Frustrating spins 1/2 on a 12-site fragment of the face-centred cubic lattice

All 12 sites have spin s = 1/2. H = Σ J Sᵢ·Sⱼ over 20 bonds:
J = 1 on 1–3, 1–4, 2–3, 2–4, 3–7, 4–8, 5–9, 6–10, 9–11, 9–12, 10–11, 10–12
J = −1 on 1–2, 3–9, 4–10, 11–12
J = x on 2–7, 2–8, 5–11, 6–11
As x rises from 0, bound the first point x* at which the ground state's total spin changes.

Bounds are rounded outwards (lower ones down, upper ones up), and the intercepts and slopes of the states' lines are rounded up. Percentages come from the printed bounds.

Write H = A + xB. For x ≤ 0, Lieb–Mattis applies to the sublattices {1,2,5,6,7,8,11,12} and {3,4,9,10}, of spins 8×1/2 = 4 and 4×1/2 = 2, so S = 2. Let E be the lowest energy with S = 2, and F that of the other 6 sectors. Certified diagonalization (<0.1 s) gives, at x = 0:
S | multiplets | energy ≥ | slope ⟨B⟩ ≤
0 | 132 | −5.325 | 0.854
1 | 297 | −5.433 | 0.880
2 | 275 | −5.613 | 0.915
3 | 154 | −4.184 | 0.899
4 | 54 | −2.520 | 0.877
5 | 11 | −0.367 | 0.934
The one sector left out has energy ≥ 1.999.

Split B into solvable pieces, with S(…) summing spins:
  S₂·S(7,8) ≥ −(1/2)×(1 + 1) = −1; likewise S₁₁·S(5,6)
So B ≥ −2×1 = −2. By Weyl, F ≥ −5.433 − 2x while E's state at x = 0 gives E ≤ −5.612 + 0.915x, so x* ≥ 0.179/2.915 ≥ 0.0614.

E and F are concave, so they lie above their chords and below their states' lines ⟨A⟩ + x⟨B⟩. The spin holds while one of E's lines is under F's chords, and has changed once one of F's lines is under E's chords. A coarse scan first finds the spin changed at x = 1, so start there.
x = 1: E ≥ −4.866 with line −4.618 − 0.246x, and F ≥ −5.23 (S = 0) with line −3.539 − 1.69x.
  −5.612 + 0.915x minus F's chord is −0.179 at 0 and 0.533 at 1, so x* ≥ 1×0.179/0.712 ≥ 0.25.
  −3.539 − 1.69x minus E's chord is 2.074 at 0 and −0.363 at 1, so x* ≤ 1×2.074/2.437 ≤ 0.86.
x = 0.5: E ≥ −5.168 with line −5.591 + 0.849x, and F ≥ −5.041 (S = 1) with line −5.202 + 0.326x.
  [0, 0.5] is safe: at worst, at 0.5, −5.166 < −5.041.
  −5.591 + 0.849x minus F's chord is −0.1255 at 0.5 and 0.488 at 1, so x* ≥ 0.5 + 0.5×0.1255/0.6135 ≥ 0.60.
  −3.539 − 1.69x minus E's chord is 0.784 at 0.5 and −0.363 at 1, so x* ≤ 0.5 + 0.5×0.784/1.147 ≤ 0.85.
x = 0.7: E ≥ −5.006 with line −5.538 + 0.762x, and F ≥ −4.983 (S = 1) with line −5.146 + 0.234x.
  [0.5, 0.7] is safe: at worst, at 0.7, −5.004 < −4.983.
  −5.538 + 0.762x minus F's chord is −0.0216 at 0.7 and 0.454 at 1, so x* ≥ 0.7 + 0.3×0.0216/0.4756 ≥ 0.713.
  −5.146 + 0.234x minus E's chord is 0.0238 at 0.7 and −0.046 at 1, so x* ≤ 0.7 + 0.3×0.0238/0.0698 ≤ 0.803.
x = 0.85: E ≥ −4.903 with line −5.381 + 0.564x, and F ≥ −5.013 (S = 0) with line −4.697 − 0.369x.
  −5.538 + 0.762x minus F's chord is −0.0216 at 0.7 and 0.1227 at 0.85, so x* ≥ 0.7 + 0.15×0.0216/0.1443 ≥ 0.722.
  −4.697 − 0.369x minus E's chord is 0.0507 at 0.7 and −0.10765 at 0.85, so x* ≤ 0.7 + 0.15×0.0507/0.15835 ≤ 0.749.
x = 0.74: E ≥ −4.9753 with line −5.5145 + 0.7288x, and F ≥ −4.9856 (S = 0) with line −4.8347 − 0.2037x.
  −5.5145 + 0.7288x minus F's chord is −0.02134 at 0.7 and 0.010412 at 0.74, so x* ≥ 0.7 + 0.04×0.02134/0.031752 ≥ 0.7268.
  −4.8347 − 0.2037x minus E's chord is 0.02871 at 0.7 and −0.010138 at 0.74, so x* ≤ 0.7 + 0.04×0.02871/0.038848 ≤ 0.7296.
x = 0.728: E ≥ −4.9841 with line −5.5224 + 0.7396x, and F ≥ −4.9832 (S = 0) with line −4.8383 − 0.1988x.
  [0.7, 0.728] is safe: at worst, at 0.728, −4.9839 < −4.9832.
  −5.5224 + 0.7396x minus F's chord is −0.0007712 at 0.728 and 0.010504 at 0.74, so x* ≥ 0.728 + 0.012×0.0007712/0.0112752 ≥ 0.7288.
  −4.8383 − 0.1988x minus E's chord is 0.0010736 at 0.728 and −0.010112 at 0.74, so x* ≤ 0.728 + 0.012×0.0010736/0.0111856 ≤ 0.7292.

So 0.7288 ≤ x* ≤ 0.7292. The width is 0.055% of the lower end, and Weyl's bound reached 8.4% of that end. To first order in x, S = 0 would cross at (−5.325 + 5.613)/(0.915 − 0.854) ≈ 4.72. Classical spins start to cant near 0.571. Further diagonalization finds a ground state with S = 0 at x = 0.731, 1, 1.5, 2, 3, 5 and 10.